Bounds on the hydrogen-migration energies of HAlF⁺

HAlF⁺ lies in the yz plane, with z pointing from Al to F and H on the +y side. The geometries, and the symmetries whose lowest states are wanted, are (each labelled in its own group):
∠HAlF | Al–H | Al–F | state | configuration
50° | 1.74 Å | 1.72 Å | ¹A′ in Cs | 6a′² 7a′² 8a′² 2a″² 9a′²
70° | 1.65 Å | 1.66 Å | ¹A′ in Cs | 6a′² 7a′² 8a′² 2a″² 9a′²
90° | 1.60 Å | 1.64 Å | ¹A′ in Cs | 6a′² 7a′² 8a′² 2a″² 9a′²
180° | 1.55 Å | 1.62 Å | ¹A₁ in C₂v | 5σ² 6σ² 2π⁴ 7σ²

At each geometry Ĥ is the Coulomb Hamiltonian of 10 electrons (12 more are frozen) in 9 orbitals: the highest occupied orbitals of restricted Hartree–Fock in cc-pVTZ, and the virtual combinations that complete the STO-3G space by largest overlap. Its rounded integrals define a finite-basis problem, not the continuum one. Bound the energy differences, in mEh, from k Lanczos steps on each Hartree–Fock (HF) determinant. Bounds are rounded outwards. Widths are taken from the printed bounds; other table entries, intermediate steps and diagnostics use unrounded values.

As exceptions, Ritz differences, bounds on differences and percentages based on them come from bounds that are already rounded. The percentage after “at least” is rounded down.

Count each spectrum from its own HF energy (−341.749 Eh at 180°), so that the first Lanczos element is a₁ = 0. Later diagonal elements are a_k, and off-diagonal ones b_k. β is the second level rounded down, proved by an untimed Cholesky factorization of the whole matrix with its lowest state lifted. Percentages are the largest uncertified weights of excitations.
∠HAlF | HF energy | states | second level | β | largest part of b₁² | b₁ | a₂ | b₂
50° | 133.96824 | 2744 | 76% 9a′ → 10a′ | 133 | 13% 9a′² → 10a′² | 263.61 | 1581.97 | 1106.62
70° | 110.70024 | 2744 | 75% 9a′ → 10a′ | 154 | 13% 9a′² → 10a′² | 243.78 | 1602.11 | 1106.38
90° | 70.4407 | 2744 | 77% 9a′ → 10a′ | 192 | 9.5% 9a′² → 10a′² | 237.45 | 1716.20 | 1056.52
180° | 0 | 1436 | 51% 7σ → 8σ | 434 | 12% 7σ² → 8σ² | 237.48 | 1897.92 | 1014.60

The lowest Ritz value U is an upper bound, and Temple's U − σ²/(β − U) a lower one. Lehmann's, the best from the same moments, is the lowest level after adding the diagonal element that makes β an eigenvalue. Take k = 2. At 180°, U = 1897.92/2 − √(1897.92²/4 + 237.48²) ≈ −29.26, with the residual σ = 1014.60×29.26/√(237.48² + 29.26²) = 124.07, so Temple gives −29.26 − 124.07²/463.26 > −62.6. Lehmann's extra element is 434 + 1014.60²/(1897.92 − 434 + 237.48²/434) = 1079.9, which gives −54.1. At 50°, U = 1581.97/2 − √(1581.97²/4 + 263.61²) ≈ −42.77, with the residual σ = 1106.62×42.77/√(263.61² + 42.77²) = 177.23, so Temple gives −42.77 − 177.23²/175.77 ≈ −221.5. Lehmann's extra element is 133 + 1106.62²/(1581.97 − 133 + 263.61²/133) = 754.2, which gives −166.4.

To enclose the difference between 50° and 180° (uncertified, 107.0), start from that of the HF energies, add a bound on the first one's correlation energy, and subtract the opposite bound on the second's. The correlation energies shown use Lehmann's bound:
k | ms | correlation, 180° | correlation, 50° | Ritz difference (no bound) | Temple | Lehmann | width/difference
1 | 11 | [−130.0, 0] | [−522.5, 0] | 134.0 | [−388.6, 264.0] | [−388.6, 264.0] | 6.1
2 | 22 | [−54.1, −29.2] | [−166.4, −42.7] | 120.5 | [−58.4, 153.9] | [−3.3, 145.4] | 1.4
3 | 32 | [−42.2, −34.7] | [−101.9, −55.0] | 113.67 | [29.9, 125.9] | [66.7, 121.2] | 0.51
4 | 43 | [−39.1, −36.2] | [−81.1, −59.5] | 110.67 | [66.2, 116.2] | [89.0, 113.6] | 0.23
6 | 64 | [−37.76, −37.08] | [−69.0, −62.7] | 108.35 | [91.84, 110.27] | [102.04, 109.03] | 0.065
8 | 87 | [−37.51, −37.31] | [−66.1, −63.7] | 107.58 | [100.57, 108.19] | [105.17, 107.78] | 0.024
10 | 110 | [−37.427, −37.367] | [−65.07, −64.11] | 107.23 | [104.035, 107.396] | [106.265, 107.286] | 0.0095
12 | 130 | [−37.405, −37.388] | [−64.66, −64.30] | 107.06 | [105.896, 107.111] | [106.696, 107.074] | 0.0035
16 | 180 | [−37.398, −37.395] | [−64.441, −64.394] | 106.97 | [106.821, 106.974] | [106.922, 106.973] | 0.00048

Against the uncertified −37.40 and −64.41, the printed upper bounds at k = 4 are off by 1.2 and 4.91, which cancel to 3.71 in their difference. In the enclosure they add, along with Lehmann's 1.7 and 16.69, to 24.5 before its own rounding. The first row to prove that 50° lies above 180° is k = 3. Correlation within this space lowers the difference by at least 20%.

∠HAlF | largest weights (uncertified) | correlation, k = 16 | above 180° | kJ/mol | CCSD(T), kJ/mol
50° | 92% RHF and 3.4% 9a′² → 10a′² | [−64.441, −64.394] | [106.922, 106.973] | [280.72, 280.86] | 261.5
70° | 92% RHF and 3.9% 9a′² → 10a′² | [−57.341, −57.273] | [90.754, 90.826] | [238.27, 238.47] | 224.9
90° | 94% RHF and 1.9% 9a′² → 10a′² | [−46.555, −46.522] | [61.280, 61.317] | [160.89, 160.99] | 154.6
180° | 97% RHF | [−37.398, −37.395] | 0 | 0 | 0

No other symmetry of the same spin in this space falls below these bounds. So in this model any path from 180° through the 50° geometry climbs at least 280.72 kJ/mol; other paths are not bounded. The last column, uncertified, correlates the valence electrons in all of cc-pVTZ. It puts 50° 6.9% below the middle of its interval, an effect of the small space that the bounds do not cover.